Counting the levels of NHe⁸⁺ under −2 at R = 4

An electron in ℝ³ has H = −½Δ − 7/r_A − 2/r_B in atomic units, with A and B fixed 4 apart. How many states, not counting spin, lie below E = −2?

Intervals for energies are rounded outwards (lower ends down, upper ends up). The percentage comes from the printed numbers.

The united atom, of charge 9, has n < 9/2 there, or 1 + 4 + 9 + 16 = 30 states. The classical phase space holds 23.7. None of this is a proof.

With ξ = (r_A+r_B)/4, η = (r_B−r_A)/4 and axial angular momentum ±m, 2r_Ar_B(H + 2) splits into
X = −∂(ξ²−1)∂ + m²/(ξ²−1) + 16(ξ²−1) − 36ξ and Y = −∂(1−η²)∂ + m²/(1−η²) + 16(1−η²) − 20η.
Its positive prefactor keeps the number of negative directions, so each pair of eigenvalues with αᵢ + βⱼ < 0 is one level under −2, whose united-atom name has l = j+m and n = i+l+1. On Laguerre and Legendre series X and Y are diagonal plus squares. Dropping all squares gives αᵢ ≥ 8(2i+m+1) − m²/4 − 51.75 and βⱼ ≥ l(l+1) − 20. Keeping the squares among the first N and L coefficients raises these floors, and setting the other coefficients to zero gives ceilings. That brackets the number of levels at each m:
N | L | m=0 | m=1 | m=2 | m≥3 | states | time
0 | 0 | 0–25 | 0–17 | 0–11 | 0–7 | 0–95 | 1 ms
2 | 3 | 5–21 | 3–12 | 1–5 | 0–1 | 13–57 | 5 ms
3 | 5 | 7–14 | 4–6 | 2 | 0–1 | 19–32 | 6 ms
4 | 7 | 9 | 4–5 | 2 | 0 | 21–23 | 7 ms
5 | 9 | 9 | 4 | 2 | 0 | 21 | 9 ms

Here are the eigenvalues, each certified to a unit in its last place, and the last β with which each α has a negative sum. All of them grow with m, so the first empty m ends the list.
m = 0: α = −32.6, −21.0, −4.9, 14.4, …; β = −10.6, 6.6, 19.3, 23.8, 30.4, 39.7, …. −32.6 pairs up to 30.4 (1sσ to 5gσ); −21.0 pairs up to 19.3 (2sσ to 4dσ); −4.9 pairs up to −10.6 (3sσ).
m = 1: α = −28.29, −14.00, 3.86, …; β = −1.10, 14.25, 24.27, 30.63, …. −28.29 pairs up to 24.27 (2pπ to 4fπ); −14.00 pairs up to −1.10 (3pπ).
m = 2: α = −23.5, −7.0, …; β = 8.7, 22.2, 31.3, …. −23.5 pairs up to 22.2 (3dδ, 4fδ).
m = 3: α = −18.4, …; β = 18.8, …. No sum is negative.
That makes exactly 9 + 2×(4 + 2) = 21 states.

Compared with the united atom, 5gσ has sunk below −2 while 4sσ, 4pσ, 4pπ, 4dπ, 4dδ and 4fφ have risen above −2. The last level in is 4fδ, in [−2.079, −2.078], and the first out is 4dπ, in [−1.987, −1.986]. Phase space was 13% too high.

At R = 2, X's last terms become 4(ξ²−1) − 18ξ, and Y's 4(1−η²) − 10η.
m = 0: α = −20.6, −14.6, −6.2, 5.0, …; β = −4.7, 4.5, 10.1, 15.0, 22.6, …. −20.6 pairs up to 15.0 (1sσ to 4fσ); −14.6 pairs up to 10.1 (2sσ to 4dσ); −6.2 pairs up to 4.5 (3sσ, 4pσ).
m = 1: α = −19.7, −11.6, −1.4, 11.0, …; β = 0.8, 8.8, 15.0, 22.6, …. −19.7 pairs up to 15.0 (2pπ to 4fπ); −11.6 pairs up to 8.8 (3pπ, 4dπ); −1.4 pairs up to 0.8 (4pπ).
m = 2: α = −18.4, −8.5, 3.2, …; β = 6.9, 14.7, 22.7, …. −18.4 pairs up to 14.7 (3dδ, 4fδ); −8.5 pairs up to 6.9 (4dδ).
m = 3: α = −16.7, −5.4, …; β = 14.0, 22.7, …. −16.7 pairs up to 14.0 (4fφ).
m = 4: α = −14.8, …; β = 22.6, …. No sum is negative.
That makes exactly 9 + 2×(6 + 3 + 1) = 29 states. From R = 4, the list gains 4fφ, 4dδ, 4dπ, 4pπ and 4pσ but loses 5gσ.

At R = 8, X's last terms become 64(ξ²−1) − 72ξ, and Y's 64(1−η²) − 40η.
m = 0: α = −60.0, −32.8, −1.3, 34.0, …; β = −22.6, 10.5, 39.4, 51.9, 62.6, …. −60.0 pairs up to 51.9 (1sσ to 4fσ); −32.8 pairs up to 10.5 (2sσ, 3pσ); −1.3 pairs up to −22.6 (3sσ).
m = 1: α = −47.6, −18.1, 15.4, …; β = −5.0, 26.1, 52.5, …. −47.6 pairs up to 26.1 (2pπ, 3dπ); −18.1 pairs up to −5.0 (3pπ).
m = 2: α = −35.0, −3.3, …; β = 12.6, 41.7, …. −35.0 pairs up to 12.6 (3dδ).
m = 3: α = −22.2, …; β = 30.3, …. No sum is negative.
That makes exactly 7 + 2×(3 + 1) = 15 states. From R = 4, the list loses 4fδ, 4fπ, 4dσ and 5gσ.